A band-filling lower bound for the Kondo lattice model on the triangular lattice at n = 1

Spin-½ electrons move on an infinite two-dimensional lattice. Each site i also has a localized spin ½, labelled i′. The bond vectors, in the lattice basis, are (1,0), (0,1), (1,1). Each site has six bonds.

  H = −Σ_bonds t T_ij + Σ_sites J_K S_i·S_i′,

with T_ij = Σ_σ (c†_iσ c_jσ + h.c.), n_i = n_i↑ + n_i↓ and S_i the spin at i. Here t = 1 and J_K = 1. There is n = 1 electron per site, and e is the ground-state energy per site. How well does Pauli's principle for composite fermions bound e?

Bounds are rounded outwards (lower ones down, upper ones up). Gaps and percentages come from the printed numbers.

All sites are equivalent, so a ground state averaged over lattice symmetries and spin rotations has ⟨n_iσ⟩ = 1/2. Let F_i = (S_i′·σ)c_i, with σ the Pauli matrices, and y = S_i·S_i′. Summed over spin, c†F = 2y and F†F = (3/4)n_i − 2y. The mean anticommutators are 1 for c and 3/4 − 2⟨y⟩ for F, with no cross term, and ⟨y⟩ ≥ −3/4 makes the latter at most 9/4. For any μ and λ, H − (μ − 3λ/4)N is a quadratic form in (c, F), and each level ε of the hopping matrix gives it the block [[ε − μ, 0.25 + λ/2], [0.25 + λ/2, λ]]. Since 0 ≤ A†A ≤ {A, A†} for any sum A of these operators, the matching block of occupations lies between 0 and diag(1, 9/4). Its least energy f is the sum of the negative eigenvalues of that diagonal matrix times the form's block. They solve E² − τE + D = 0, with τ the product's trace and D its determinant. With both spins,
  e ≥ μ − 0.75λ + 2 avg f(ε),
where avg is the mean over the levels.

The band is ε = −2 cos k₁ − 2 cos k₂ − 2 cos(k₁ + k₂). Let w sum the products of t over the walks of j steps from the origin to each site. By j:
    1: 1 on (−1,−1), (−1,0), (0,−1), (0,1), (1,0), (1,1). Σw² = 6.
    2: 6 on (0,0); 2 on (−2,−1), (−1,−2), (−1,−1), (−1,0), (−1,1), (0,−1), (0,1), (1,−1), (1,0), (1,1), (1,2), (2,1); 1 on (−2,−2), (−2,0), (0,−2), (0,2), (2,0), (2,2). Σw² = 90.
    3: 15 on 6 sites; 12 on (0,0); 6 on 12 sites; 3 on 12 sites; 1 on 6 sites. Σw² = 2040.
    4: 90 on (0,0); 60 on 6 sites; 48 on 6 sites; 34 on 6 sites; 16 on 12 sites; 12 on 6 sites; 6 on 6 sites; 4 on 12 sites; 1 on 6 sites. Σw² = 54810.
    5: 360 on (0,0); 340 on 6 sites; 220 on 6 sites; 200 on 6 sites; 120 on 12 sites; 75 on 6 sites; 40 on 6 sites; 35 on 12 sites; 20 on 6 sites; 10 on 12 sites; 5 on 12 sites; 1 on 6 sites. Σw² = 1588356.
    6: 2040 on (0,0); 1680 on 6 sites; 1320 on 6 sites; 1095 on 6 sites; 690 on 12 sites; 530 on 6 sites; 330 on 6 sites; 270 on 12 sites; 156 on 6 sites; 90 on 12 sites; 66 on 12 sites; 30 on 6 sites; 20 on 6 sites; 15 on 12 sites; 6 on 12 sites; 1 on 6 sites. Σw² = 47977776.
The moment M_j = avg ε^j is (−1)^j w at the start, and M_2j = Σw². These and longer walks give M_1 = 0, M_2 = 6, M_3 = −12, M_4 = 90, M_5 = −360, M_6 = 2040, M_7 = −10080 and M_8 = 54810.

A site's |t| add up to 6, so x = ε/6 lies in [−1, 1], and any polynomial p(x) ≤ f there gives a bound. It suffices that p ≤ 0, p ≤ τ and p² − τp + D ≥ 0, which exact root isolation confirms. The mean of x^j is M_j/6^j.
  μ = −0.1, λ = 0: τ = ε + 0.1, D = −0.140625, p = −3.511x² + 2.883x − 0.647, and −0.1 + 2(−0.647 − 3.511 × 1/6) gives e ≥ −2.5644.
  μ = 0.8, λ = 0.1: τ = ε − 0.575, D = 0.225ε − 0.3825, p = −2.447x⁴ − 5.106x³ − 3.66x² + 4.877x − 1.003, and 0.725 + 2(−1.003 − 3.66 × 1/6 − 5.106 × (−1/18) − 2.447 × 5/72) gives e ≥ −2.2736.
  μ = 0.8, λ = 0.1: τ = ε − 0.575, D = 0.225ε − 0.3825, p = 3.16x⁶ + 4.881x⁵ − 1.628x⁴ − 6.439x³ − 3.961x² + 4.973x − 0.987, and 0.725 + 2(−0.987 − 3.961 × 1/6 − 6.439 × (−1/18) − 1.628 × 5/72 + 4.881 × (−5/108) + 3.16 × 85/1944) gives e ≥ −2.2557.
For the last, with each entry rounded from its exact value:
ε | τ | D | roots | f | p
−6 | −6.575 | −1.733 | −6.829, 0.254 | −6.829 | −6.831
−4.5 | −5.075 | −1.395 | −5.336, 0.261 | −5.336 | −5.339
−3 | −3.575 | −1.058 | −3.850, 0.275 | −3.850 | −3.864
−1.5 | −2.075 | −0.720 | −2.378, 0.303 | −2.378 | −2.388
0 | −0.575 | −0.383 | −0.970, 0.395 | −0.970 | −0.987
1.5 | 0.925 | −0.045 | −0.046, 0.971 | −0.046 | −0.093
3 | 2.425 | 0.293 | 0.127, 2.298 | 0 | −0.195
4.5 | 3.925 | 0.630 | 0.168, 3.757 | 0 | −0.996
6 | 5.425 | 0.968 | 0.185, 5.240 | 0 | −0.001

Upper bounds come from trial states. Uncorrelated sites, filled at random so as to minimize just the on-site terms, have energy −0.75. A Fermi sea among frozen local spins (hardly any net spin) gives e ≤ −1.9904. Separate strips holding 11/15 of the bonds, in matrix-product states of bond dimension 50, give e ≤ −1.7403. A gap is the distance from a lower bound to −1.9904, relative to the energy −0.75 + 1.9904 = 1.2404 gained over the uncorrelated sites.

Higher degrees use longer walks:
highest degree allowed | μ | λ | lower bound | gap | seconds
2 | −0.1 | 0 | −2.5644 | 46% | 0.2
4 | 0.8 | 0.1 | −2.2736 | 23% | 0.1
6 | 0.8 | 0.1 | −2.2557 | 21% | 0.1
8 | 0.59 | 0.06 | −2.1881 | 16% | 0.2
12 | 0.62 | 0.06 | −2.1799 | 15% | 0.4
16 | 0.61 | 0.04 | −2.1732 | 15% | 0.4
24 | 0.62 | 0.05 | −2.1710 | 15% | 1

Bounding the two parts of H separately gives −1.9912 for the free band (at degree 24) and −0.75 for the on-site term, or −2.7412 together, a gap of 61%. The table's last row closes 76% of that. With λ = 0, which leaves out the identity for F†F, degree 24 gives −2.1998 in place of −2.1710.

Anderson's bound instead spreads one cell of H − μN over equivalent terms of an operator h on the sites 00 01 10 11, numbered from 1, and takes its lowest level over all particle numbers. Sites are named by position, so 10 is the site at (1,0). The best weights, at μ = 0.95, round to
  h = −2.3(T_12 + T_13 + T_24 + T_34)/4 − 0.7 T_14 + 0.93(S_1·S_1′ + S_4·S_4′)/2 + 0.07(S_2·S_2′ + S_3·S_3′)/2 − 0.92(n_1 + n_4)/2 − 0.03(n_2 + n_3)/2.
With 0, 1, 2, … electrons the lowest levels are about 0.00, −2.06, −3.778, −3.811, −3.812, −3.804, −3.40, −2.69, −1.90. The proved minimum gives e ≥ −3.8119 + 0.95 = −2.8619. A separate certificate, not shown, has less rounded coefficients, and its own minimum over all particle numbers gives −2.8616.
Below, J_K varies, and new upper bounds are from mean-field states or uncorrelated sites.
J_K | separate parts | degree 24 | cluster | upper bound
0.25 | −2.1787 | −2.0070 | −2.7202 | −1.9772
0.5 | −2.3662 | −2.0413 | −2.7620 | −1.9797
1 | −2.7412 | −2.1710 | −2.8616 | −1.9904
2 | −3.4912 | −2.5754 | −3.1352 | −2.0325
4 | −4.9912 | −3.6820 | −4.0060 | −3.0000
The cluster never beats the degree-24 bound here.

Result: −2.1710 ≤ e ≤ −1.9904, a gap of 15%. The lower bound comes from band filling at degree 24, by a separate certificate that is not shown.